Intermediate Hamiltonians for a harmonic trap with a Gaussian plug in two dimensions

In the continuum in two dimensions, H = −½∇² + V(r) (ħ = 1, unit mass), with V(r) = r²/2 + 5e^(−2r²). Bound the lowest level E with |m| = 1 and with |m| = 2, by splitting off a solvable harmonic Hamiltonian H₀ and projecting the rest on N functions. Errors, in brackets, are relative to the kinetic energy.

Bounds are rounded outwards (lower ones down, upper ones up). Errors come from the printed numbers.

Write H = H₀ + W with W > 0. By Cauchy–Schwarz, W ≥ Σ|i⟩(B⁻¹)ᵢⱼ⟨j| for any N functions, where Bᵢⱼ = ⟨i|1/W|j⟩. Bazley takes H₀'s lowest eigenstates, so the levels are bounded below by those of an N×N matrix, but capped at the first level of H₀ that is left out. Ritz's upper bound uses ⟨i|W|j⟩ in place of B⁻¹. Integrals and eigenvalues are enclosed in interval arithmetic, and errors are measured from the middle of a validated node count's interval. The tables give that matrix's lowest eigenvalue, the cap, and the resulting bounds.

For |m| = 1, 2.395713 < E < 2.395714, with a kinetic energy near 0.815, and the next level is between 4.46792 and 4.46793, with a kinetic energy near 1.82. The base potential 0.5r² − 0.25 leaves W = 0.25 + 5e^(−2r²). H₀'s levels begin 7/4, 3.75 and 5.75, and its first two reduced radial functions are r^(3/2) e^(−r²/2) and (1 − r²/2)r^(3/2) e^(−r²/2). In the first, ⟨1/W⟩ ≈ 2.303355, whose inverse 0.434149 replaces ⟨W⟩ = 29/36 ≈ 0.805556. For N = 2, with normalized functions, B ≈ [[2.303355, −1.140428], [−1.140428, 2.916845]] and B⁻¹ ≈ [[0.538367, 0.210491], [0.210491, 0.425134]].
N | matrix's lowest | cap | lower | Ritz | lower, next level
1 | 2.1841 | 3.75 | 2.184 (26%) | 2.556 (20%) | 3.75 (39%)
2 | 2.2652 | 5.75 | 2.265 (16%) | 2.427 (3.8%) | 4.19 (15%)
3 | 2.3280 | 7.75 | 2.328 (8.3%) | 2.4047 (1.1%) | 4.28 (10%)
4 | 2.3646 | 9.75 | 2.364 (3.9%) | 2.3984 (0.33%) | 4.36 (5.9%)
6 | 2.39078 | 55/4 | 2.3907 (0.62%) | 2.39592 (0.025%) | 4.440 (1.5%)

Lowering the base to 0.5r² − 3.2 makes W more nearly constant, but lowers the caps. In its lowest state, ⟨1/W⟩ ≈ 0.275905, whose inverse 3.62444 replaces ⟨W⟩ = 169/45 ≈ 3.75556. For N = 2, with normalized functions, B ≈ [[0.2759048, −0.03188914], [−0.03188914, 0.2800961]] and B⁻¹ ≈ [[3.672768, 0.4181473], [0.4181473, 3.617810]].
N | matrix's lowest | cap | lower | Ritz | lower, next level
1 | 2.4244 | 0.8 | 0.80 (196%) | 2.556 (20%) | 0.80 (202%)
2 | 2.38668 | 2.8 | 2.3866 (1.1%) | 2.427 (3.8%) | 2.80 (92%)
3 | 2.38870 | 4.8 | 2.3887 (0.86%) | 2.4047 (1.1%) | 4.453 (0.82%)
4 | 2.39224 | 6.8 | 2.3922 (0.43%) | 2.3984 (0.33%) | 4.455 (0.71%)
6 | 2.395201 | 10.8 | 2.39520 (0.063%) | 2.39592 (0.025%) | 4.4645 (0.19%)
The cap sets the lower bound on E at N = 1.
The lowered base gives the better lower bound on E at N = 2, 3, 4 and 6.

For |m| = 2, 3.150819 < E < 3.150820, with a kinetic energy near 1.37, and the next level is between 5.22653 and 5.22654, with a kinetic energy near 2.35. With the base 0.5r² − 0.25, H₀'s levels begin 2.75, 4.75 and 6.75, and its first two reduced radial functions are r^(5/2) e^(−r²/2) and (1 − r²/3)r^(5/2) e^(−r²/2). In the first, ⟨1/W⟩ ≈ 3.10976, whose inverse 0.321568 replaces ⟨W⟩ = 47/108 ≈ 0.435185. For N = 2, with normalized functions, B ≈ [[3.10976, −0.819777], [−0.819777, 3.11542]] and B⁻¹ ≈ [[0.345537, 0.0909229], [0.0909229, 0.344909]].
N | matrix's lowest | cap | lower | Ritz | lower, next level
1 | 3.0716 | 4.75 | 3.071 (5.8%) | 3.186 (2.6%) | 4.75 (20%)
2 | 3.0914 | 6.75 | 3.091 (4.4%) | 3.164 (0.96%) | 5.09 (5.8%)
3 | 3.1114 | 8.75 | 3.111 (2.9%) | 3.1562 (0.39%) | 5.128 (4.2%)
4 | 3.12697 | 43/4 | 3.126 (1.8%) | 3.1531 (0.17%) | 5.158 (2.9%)
6 | 3.1437998 | 59/4 | 3.1437 (0.52%) | 3.15121 (0.029%) | 5.200 (1.1%)

Lowering the base to 0.5r² − 3.2 makes W more nearly constant, but lowers the caps. In its lowest state, ⟨1/W⟩ ≈ 0.2984538, whose inverse 3.350602 replaces ⟨W⟩ = 457/135 ≈ 3.38519. For N = 2, with normalized functions, B ≈ [[0.298454, −0.0154385], [−0.0154385, 0.293895]] and B⁻¹ ≈ [[3.35973, 0.176489], [0.176489, 3.41185]].
N | matrix's lowest | cap | lower | Ritz | lower, next level
1 | 3.150602 | 1.8 | 1.80 (99%) | 3.186 (2.6%) | 1.80 (146%)
2 | 3.14466 | 3.8 | 3.1446 (0.45%) | 3.164 (0.96%) | 3.80 (61%)
3 | 3.14571 | 5.8 | 3.1457 (0.37%) | 3.1562 (0.39%) | 5.215 (0.49%)
4 | 3.14754 | 7.8 | 3.1475 (0.24%) | 3.1531 (0.17%) | 5.2173 (0.39%)
6 | 3.149868 | 11.8 | 3.14986 (0.070%) | 3.15121 (0.029%) | 5.2227 (0.16%)
The cap sets the lower bound on E at N = 1.
The lowered base gives the better lower bound on E at N = 2, 3, 4 and 6.